Three-index conditions on a few orbitals: boryldiazomethane (H₂BCHNN), (8e, 8o)

The model geometry is planar Cs, with these bond lengths in Å: N1–N2 1.12; C–N2 1.32; B–C 1.51; C–H1 1.08; B–H2 1.20; B–H3 1.20. Angles: N1–N2–C 180°, N2–C–B 119°, H1–C–B 128°, H2–B–C 119°, H3–B–C 120°. Dihedral: N2–C–B–H2 180°. H is the Coulomb Hamiltonian of 8 electrons in the 8 natural orbitals of a ¹A′ CASSCF/cc-pVDZ solution, with 10 inner orbitals (10 a′) kept full. This finite model is defined by its integrals in double precision, and its lower bounds say nothing about the continuum.

Orbitals (Cs labels; main atomic weights):
1 (a′): σ(N1–N2); N1 2p 50%, N2 2p 32%
2 (a″): π(C–N2, B–C); C 2p 57%, N2 2p 31%
3 (a″): π(N1–N2); N1 2p 59%, N2 2p 26%
4 (a′): in-plane π(N1–N2); N2 2p 53%, N1 2p 45%
5 (a″): π*(N1–N2, C–N2); N2 2p 43%, N1 2p 40%
6 (a′): in-plane π*(N1–N2); N1 2p 53%, N2 2p 42%
7 (a′): σ*(N1–N2); N1 2p 33%, N2 2s 27%, N2 2p 18%
8 (a″): π*(B–C); B 2p 57%, C 2p 14%, non-valence 28%

The determinant Φ with occupations |22220000⟩ lies at −173.1385 hartree. E is H's lowest singlet eigenvalue, in millihartree (mEh) from there, and −E will be called the correlation energy. On which orbitals must T1 and T2′ be imposed to mend the DQG lower bound?

Energy bounds are rounded outwards (lower ones down, upper ones up). The gaps and percentages that follow come from the printed numbers.

⟨H⟩ is linear in the one- and two-electron density matrices (the moments), so its minimum under conditions that every state obeys is a lower bound, here certified in interval arithmetic. The minimizing moments are called the optimum. With annihilators a, occupations n = a†a and their total N, ⟨B†B⟩ ≥ 0 for any linear combination B of monomials aa (D), a†a† (Q) or a†a (G). For aaa (T1) or a†aa (T2), the three-electron terms cancel in ⟨B†B + BB†⟩ ≥ 0. T2′ is ⟨B†B + CC†⟩ ≥ 0, where C is of type a†aa and B adds single annihilators to it. The moments are spin-invariant, and obey the sum rules ⟨X(N − 8)⟩ = ⟨XS_z⟩ = 0 for X = 1 or a†a.

Full CI (900 ¹A′ functions) gives a state Ψ with the leading weights |22220000⟩ 0.923, |22111100⟩ 0.017, |22200200⟩ 0.016, |22022000⟩ 0.013, |12210110⟩ 0.0063, |12121010⟩ 0.0050 and occupations 1.981, 1.977, 1.942, 1.938, 0.062, 0.062, 0.019, 0.018. Ψ proves E ≤ −147.624 and is numerically exact, so a lower bound's gap to that is its own slack. DQG gives E ≥ −157.65 in 0.6 s, a gap of 10.026 mEh, or 6.8% of the correlation energy.

Restricted to k orbitals, T1 and T2′ are matrices with one row for each operator, or k(2k² − k + 1) spin-adapted rows. The DQG optimum, with (uncertified) occupations 1.979, 1.967, 1.933, 1.931, 0.068, 0.075, 0.020, 0.027, violates them by over 10⁻⁵ on 6 of the 28 pairs, 39 of the 56 triples and 67 of the 70 quadruples of orbitals. An eigenvalue is the least value of a condition's mean square over B with coefficients of norm 1. Each line below adds the conditions on one of the most violated sets to DQG, or on all sets of a size at once, as separate matrices.
orbitals | rows | lowest eigenvalue | E ≥ | DQG gap closed
{7,8} | 14 | −0.0022 | −157.63 | 0.2%
{4,6} | 14 | −0.0016 | −157.62 | 0.3%
{2,3,5} | 48 | −0.0055 | −157.28 | 3.7%
{4,5,8} | 48 | −0.0048 | −157.58 | 0.7%
{5,7,8} | 48 | −0.0044 | −157.49 | 1.6%
{2,3,5,8} | 116 | −0.012 | −155.22 | 24%
{2,3,5,7} | 116 | −0.0059 | −157.21 | 4.4%
{2,3,5,6} | 116 | −0.0057 | −157.20 | 4.5%
{1,2,3,5} | 116 | −0.0057 | −157.25 | 4.0%
all pairs | 392 | – | −157.56 | 0.9%
all triples | 2688 | – | −156.11 | 15%
all quadruples | 8120 | – | −153.65 | 40%

Now grow the best of those quadruples, 2 [π(C–N2, B–C)], 3 [π(N1–N2)], 5 [π*(N1–N2, C–N2)] and 8 [π*(B–C)], by adding each time the orbital that exposes the lowest eigenvalue. The DQG optimum violates T1 on the set. Take B₁ = a₃↓a₃↑a₂↑, B₂ = a₅↓a₅↑a₂↑ and B₃ = a₈↓a₈↑a₂↑ (braces are anticommutators).
rounded mean of | Ψ | DQG
{B₁†, B₁} = n₂↑n₃↑n₃↓ + (1−n₂↑)(1−n₃↑)(1−n₃↓) = 1 − n₂↑ − n₃↑ − n₃↓ + n₂↑n₃↑ + n₂↑n₃↓ + n₃↑n₃↓ | 0.9489 | 0.9503
{B₂†, B₂} = n₂↑n₅↑n₅↓ + (1−n₂↑)(1−n₅↑)(1−n₅↓) | 0.0204 | 0.0141
{B₃†, B₃} = n₂↑n₈↑n₈↓ + (1−n₂↑)(1−n₈↑)(1−n₈↓) | 0.0056 | 0.0034
{B₁†, B₂} = [n₂↑ + (1−n₂↑)]a†₃↑a†₃↓a₅↓a₅↑ = a†₃↑a†₃↓a₅↓a₅↑ | −0.1158 | −0.1217
{B₁†, B₃} = [n₂↑ + (1−n₂↑)]a†₃↑a†₃↓a₈↓a₈↑ = a†₃↑a†₃↓a₈↓a₈↑ | −0.0192 | −0.0129
{B₂†, B₃} = [n₂↑ + (1−n₂↑)]a†₅↑a†₅↓a₈↓a₈↑ = a†₅↑a†₅↓a₈↓a₈↑ | 0.0060 | 0.0078
For B = B₁ + 6B₂ − 4B₃, the last column gives ⟨B†B + BB†⟩ = 0.9503 + 36×0.0141 + 16×0.0034 − 12×0.1217 + 8×0.0129 − 48×0.0078 = −0.2193, against 0.2489 in Ψ.
The DQG optimum violates T2′ on the set. Take B₁ = a†₂↓a₈↑a₅↑, B₂ = a†₅↓a₈↑a₂↑ and B₃ = a†₈↓a₅↑a₃↑, with {B₂†, B₃} = 0.
rounded mean of | Ψ | DQG
{B₁†, B₁} = (1−n₂↓)n₅↑n₈↑ + n₂↓(1−n₅↑)(1−n₈↑) = n₂↓ − n₂↓n₅↑ − n₂↓n₈↑ + n₅↑n₈↑ | 0.9596 | 0.9665
{B₂†, B₂} = n₂↑(1−n₅↓)n₈↑ + (1−n₂↑)n₅↓(1−n₈↑) | 0.0051 | 0.0071
{B₃†, B₃} = n₃↑n₅↑(1−n₈↓) + (1−n₃↑)(1−n₅↑)n₈↓ | 0.0067 | 0.0027
{B₁†, B₂} = −[n₈↑ + (1−n₈↑)]a†₅↑a†₅↓a₂↓a₂↑ = −a†₅↑a†₅↓a₂↓a₂↑ | 0.0552 | 0.0823
{B₁†, B₃} = −[n₅↑ + (1−n₅↑)]a†₈↑a†₈↓a₃↑a₂↓ = −a†₈↑a†₈↓a₃↑a₂↓ | −0.0335 | −0.0447
For B = B₁ − 6B₂ + 6B₃, the last column gives ⟨B†B + BB†⟩ = 0.9665 + 36×0.0071 + 36×0.0027 − 12×0.0823 − 12×0.0447 = −0.2047, against 0.3200 in Ψ. With 116 rows on {2,3,5,8} (0.6 s), E ≥ −155.22: 24% of the DQG gap is closed.

Adding orbital 1, 4, 6 or 7 would expose an eigenvalue of −0.0071, −0.0055, −0.0049 or −0.0046, so 1 [σ(N1–N2)] is next. The previous optimum violates T1 on the enlarged set. Take B₁ = a₅↑a₂↑a₁↑, B₂ = a₈↑a₃↑a₁↑ and B₃ = a₈↑a₂↑a₁↑.
rounded mean of | Ψ | optimum
{B₁†, B₁} = n₁↑n₂↑n₅↑ + (1−n₁↑)(1−n₂↑)(1−n₅↑) = 1 − n₁↑ − n₂↑ − n₅↑ + n₁↑n₂↑ + n₁↑n₅↑ + n₂↑n₅↑ | 0.0250 | 0.0283
{B₂†, B₂} = n₁↑n₃↑n₈↑ + (1−n₁↑)(1−n₃↑)(1−n₈↑) | 0.0075 | 0.0046
{B₃†, B₃} = n₁↑n₂↑n₈↑ + (1−n₁↑)(1−n₂↑)(1−n₈↑) | 0.0020 | 0.0005
{B₁†, B₂} = [n₁↑ + (1−n₁↑)]a†₂↑a†₅↑a₈↑a₃↑ = a†₂↑a†₅↑a₈↑a₃↑ | −0.0044 | −0.0042
{B₁†, B₃} = [n₁↑n₂↑ − (1−n₁↑)(1−n₂↑)]a†₅↑a₈↑ = −(1 − n₁↑ − n₂↑)a†₅↑a₈↑ | −0.0023 | −0.0050
{B₂†, B₃} = [n₁↑n₈↑ − (1−n₁↑)(1−n₈↑)]a†₃↑a₂↑ = −(1 − n₁↑ − n₈↑)a†₃↑a₂↑ | −0.0029 | −0.0020
For B = B₁ + B₂ + 3B₃, the last column gives ⟨B†B + BB†⟩ = 0.0283 + 0.0046 + 9×0.0005 − 2×0.0042 − 6×0.0050 − 6×0.0020 = −0.0130, against 0.0105 in Ψ. With 230 rows on {1,2,3,5,8} (0.8 s), E ≥ −154.74: 29% of the DQG gap is closed.

Adding orbital 4, 6 or 7 would expose an eigenvalue of −0.0062, −0.0048 or −0.0042, so 4 [in-plane π(N1–N2)] is next. The previous optimum violates T1 on the enlarged set. For B = a₈↑a₄↓a₂↑, {B†, B} = n₂↑n₄↓n₈↑ + (1−n₂↑)(1−n₄↓)(1−n₈↑) = 1 − n₂↑ − n₄↓ − n₈↑ + n₂↑n₄↓ + n₂↑n₈↑ + n₄↓n₈↑ has the mean 0.0023 in Ψ, but −0.0005 in that optimum.
The previous optimum violates T2′ on the enlarged set. For B = a†₄↓a₅↑a₃↑, {B†, B} = n₃↑(1−n₄↓)n₅↑ + (1−n₃↑)n₄↓(1−n₅↑) = n₄↓ − n₃↑n₄↓ + n₃↑n₅↑ − n₄↓n₅↑ has the mean 0.0031 in Ψ, but −0.0007 in that optimum. With 402 rows on {1,2,3,4,5,8} (1.6 s), E ≥ −154.38: 33% of the DQG gap is closed.

Adding orbital 6 or 7 would expose an eigenvalue of −0.0058 or −0.0043, so 6 [in-plane π*(N1–N2)] is next. The previous optimum violates T1 on the enlarged set. Take B₁ = a₆↑a₅↑a₃↓ and B₂ = a₆↓a₆↑a₄↑.
rounded mean of | Ψ | optimum
{B₁†, B₁} = n₃↓n₅↑n₆↑ + (1−n₃↓)(1−n₅↑)(1−n₆↑) = 1 − n₃↓ − n₅↑ − n₆↑ + n₃↓n₅↑ + n₃↓n₆↑ + n₅↑n₆↑ | 0.0097 | 0.0115
{B₂†, B₂} = n₄↑n₆↑n₆↓ + (1−n₄↑)(1−n₆↑)(1−n₆↓) | 0.0008 | −0.0002
{B₁†, B₂} = −[n₆↑ + (1−n₆↑)]a†₃↓a†₅↑a₆↓a₄↑ = −a†₃↓a†₅↑a₆↓a₄↑ | −0.0015 | −0.0029
The last column's −0.0002 for B₂ is already impossible, and the cross term makes it worse. For B = B₁ + 3B₂, ⟨B†B + BB†⟩ = 0.0115 − 9×0.0002 − 6×0.0029 = −0.0077, against 0.0079 in Ψ.
The previous optimum violates T2′ on the enlarged set. Take B₁ = a†₆↓a₆↑a₅↑ and B₂ = a†₃↓a₆↑a₄↑.
rounded mean of | Ψ | optimum
{B₁†, B₁} = n₅↑n₆↑(1−n₆↓) + (1−n₅↑)(1−n₆↑)n₆↓ = n₆↓ + n₅↑n₆↑ − n₅↑n₆↓ − n₆↑n₆↓ | 0.0086 | 0.0112
{B₂†, B₂} = (1−n₃↓)n₄↑n₆↑ + n₃↓(1−n₄↑)(1−n₆↑) | 0.0011 | 0.0003
{B₁†, B₂} = [n₆↑ + (1−n₆↑)]a†₃↓a†₅↑a₆↓a₄↑ = a†₃↓a†₅↑a₆↓a₄↑ | 0.0015 | 0.0029
In the last column the cross term's size exceeds the Cauchy–Schwarz limit √(0.0112×0.0003) = 0.0018. For B = B₁ − 3B₂, ⟨B†B + BB†⟩ = 0.0112 + 9×0.0003 − 6×0.0029 = −0.0035, against 0.0095 in Ψ. With 644 rows on {1,2,3,4,5,6,8} (3.5 s), E ≥ −152.89: 47% of the DQG gap is closed.

Orbital 7 [σ*(N1–N2)] comes last. With 968 rows on {1,2,3,4,5,6,7,8} (7.9 s), E ≥ −148.462: 92% of the DQG gap is closed, and 0.838 mEh (0.57% of the correlation energy) is left.

Leaving one orbital out loses part of the full gain, from DQG to T1 and T2′ on all orbitals:
orbital | occupation in Ψ | E ≥ | share of the full gain lost
1 [σ(N1–N2)] | 1.981 | −152.69 | 46%
2 [π(C–N2, B–C)] | 1.977 | −153.74 | 57%
3 [π(N1–N2)] | 1.942 | −154.43 | 65%
4 [in-plane π(N1–N2)] | 1.938 | −152.16 | 40%
5 [π*(N1–N2, C–N2)] | 0.062 | −154.54 | 66%
6 [in-plane π*(N1–N2)] | 0.062 | −152.14 | 40%
7 [σ*(N1–N2)] | 0.019 | −152.89 | 48%
8 [π*(B–C)] | 0.018 | −151.66 | 35%

So 7 of the 8 orbitals, with 67% of the rows, bring 52% of what all 8 gain.